A particle in a polyiamond of 25 triangles

·· ·· ▼A ▲B ·· ·· ·· ·· ··
▲C ▼D ▲E ▼F ▲G ▼H ▲I ·· ▲J
▼K ▲L ▼M ▲N ▼O ▲P ▼Q ▲R ▼S
▲T ▼U ▲V ▼W ▲X ▼Y ·· ·· ··

These equilateral triangles of side 1 are joined along their common edges. Bound the lowest eigenvalue λ₁ of the continuum −∇² with hard walls. Which corners limit the accuracy?

Bounds are rounded outwards (lower ones down, upper ones up), and the tabulated levels μ are rounded down. Gaps come from the printed bounds.

The area is 25√3/4, so Faber–Krahn gives λ₁ ≥ 1.678. Along the three lattice directions, chord lengths ℓ are at most (4, 4, 4) in F; (5, 4, 3) in L, M, O and P; (4, 4, 3) in E and G. Each chord costs at least π²/ℓ², |∇ψ|² is 2/3 of the three squared derivatives' sum, and no triangle, listed or not, has a smaller Σ1/ℓ² than the first, so λ₁ ≥ (2π²/3)(1/16 + 1/16 + 1/16) ≥ 1.233.

Crouzeix–Raviart functions are linear on each triangle and match only at edge midpoints. Their lowest level μ obeys μu = 16u − 4s, where s sums u over the other edges of an edge's two triangles. By Collatz–Wielandt, the largest s/u for any positive u on the 29 inner edges bounds μ from below:

edge | u | s | s/u ≤
AB | 12 | 42 | 3.500
BF | 42 | 12 + 67 + 67 = 146 | 3.477
CD | 19 | 17 + 47 = 64 | 3.369
CK | 17 | 19 + 40 = 59 | 3.471
DE | 47 | 19 + 67 + 79 = 165 | 3.511
EF | 67 | 42 + 47 + 79 + 67 = 235 | 3.508
EM | 79 | 47 + 67 + 73 + 90 = 277 | 3.507
FG | 67 | 42 + 67 + 48 + 79 = 236 | 3.523
GH | 48 | 67 + 79 + 22 = 168 | 3.500
GO | 79 | 67 + 48 + 90 + 73 = 278 | 3.519
HI | 22 | 48 + 27 = 75 | 3.410
IQ | 27 | 22 + 47 + 24 = 93 | 3.445
JS | 3 | 8 | 2.667
KL | 40 | 17 + 73 + 48 = 138 | 3.450
LM | 73 | 79 + 40 + 48 + 90 = 257 | 3.521
LU | 48 | 40 + 73 + 23 + 33 = 169 | 3.521
MN | 90 | 79 + 73 + 90 + 75 = 317 | 3.523
NO | 90 | 79 + 90 + 75 + 73 = 317 | 3.523
NW | 75 | 90 + 90 + 43 + 41 = 264 | 3.520
OP | 73 | 79 + 90 + 47 + 41 = 257 | 3.521
PQ | 47 | 27 + 73 + 41 + 24 = 165 | 3.511
PY | 41 | 73 + 47 + 24 = 144 | 3.513
QR | 24 | 27 + 47 + 8 = 82 | 3.417
RS | 8 | 3 + 24 = 27 | 3.375
TU | 23 | 48 + 33 = 81 | 3.522
UV | 33 | 48 + 23 + 43 = 114 | 3.455
VW | 43 | 75 + 33 + 41 = 149 | 3.466
WX | 41 | 75 + 43 + 24 = 142 | 3.464
XY | 24 | 41 + 41 = 82 | 3.417

So μ ≥ 16 − 4×236/67 = 128/67, from FG. Liu's bound 1/λ₁ ≤ 1/μ + (0.1893h)² allows for what such functions miss on triangles of side h. With h = 1 it gives λ₁ ≥ 1.788. From above, take a continuous piecewise linear ψ with these values on the lattice with h = 1/2, where dots lie on the wall:

         ·   ·   ·
           ·   1   ·
     ·   ·   ·   4   ·   ·   ·       ·
   ·   4   8  11  11   8   5   ·   ·   ·
 ·   4  11  16  18  16  11   5   ·   0   ·
   ·   8  15  19  19  15   8   3   1   ·
     ·   9  15  16  14   8   ·   ·   ·
   ·   3   7   9   9   6   ·
 ·   ·   ·   ·   ·   ·   ·

With Σψ² = 3935 and Σψψ′ = 10162 over neighbouring pairs, λ₁ ≤ 32(11805 − 10162)/(11805 + 10162) ≤ 2.394. On finer meshes, the same two methods give:

h | edges | μ | lower | upper | gap/upper | time
1/2 | 133 | 2.132 | 2.092 | 2.385 | 12% | 10 ms
1/4 | 566 | 2.194 | 2.183 | 2.280 | 4.3% | 20 ms
1/8 | 2332 | 2.216 | 2.213 | 2.247 | 1.5% | 40 ms
1/16 | 9464 | 2.2249 | 2.224 | 2.237 | 0.58% | 0.4 s (also bounding λ₂ to λ₅)

The finest mesh also proves λ₂ ≥ ρ = 4.78. For a normalized trial state u of energy Λ < ρ and a field σ with div σ = −Λu, let η² = ∫|σ − ∇u|². Lehmann–Goerisch gives 1/λ₁ ≤ 1/Λ + ρη²/(Λ²(ρ − Λ)).

degree | triangles | η² | lower | upper Λ | gap/upper | time
2 | 100 | 0.020 | 2.207 | 2.245 | 1.7% | 10 ms
4 | 100 | 0.0045 | 2.2245 | 2.2330 | 0.38% | 20 ms
2 | 216, graded | 0.00322 | 2.2270 | 2.2331 | 0.27% | 20 ms
4 | 332, graded | 2.2×10⁻⁵ | 2.230080 | 2.230122 | 0.0019% | 40 ms

At a corner of angle θ, ψ grows as r to the power 180°/θ. With degree 4 and no grading, the small triangles that touch singular corners hold these shares of η²:

corner shared by | angle | exponent | share
ABDEF | 300° | 3/5 | 61.4%
BFGH | 240° | 3/4 | 14.5%
KLTU | 240° | 3/4 | 8.9%
PQRY | 240° | 3/4 | 8.5%
IJQRS | 300° | 3/5 | 6.1%
XY | 120° | 3/2 | 0.1%
the other six together | – | – | 0.3%

The rest of the mesh holds 0.2%.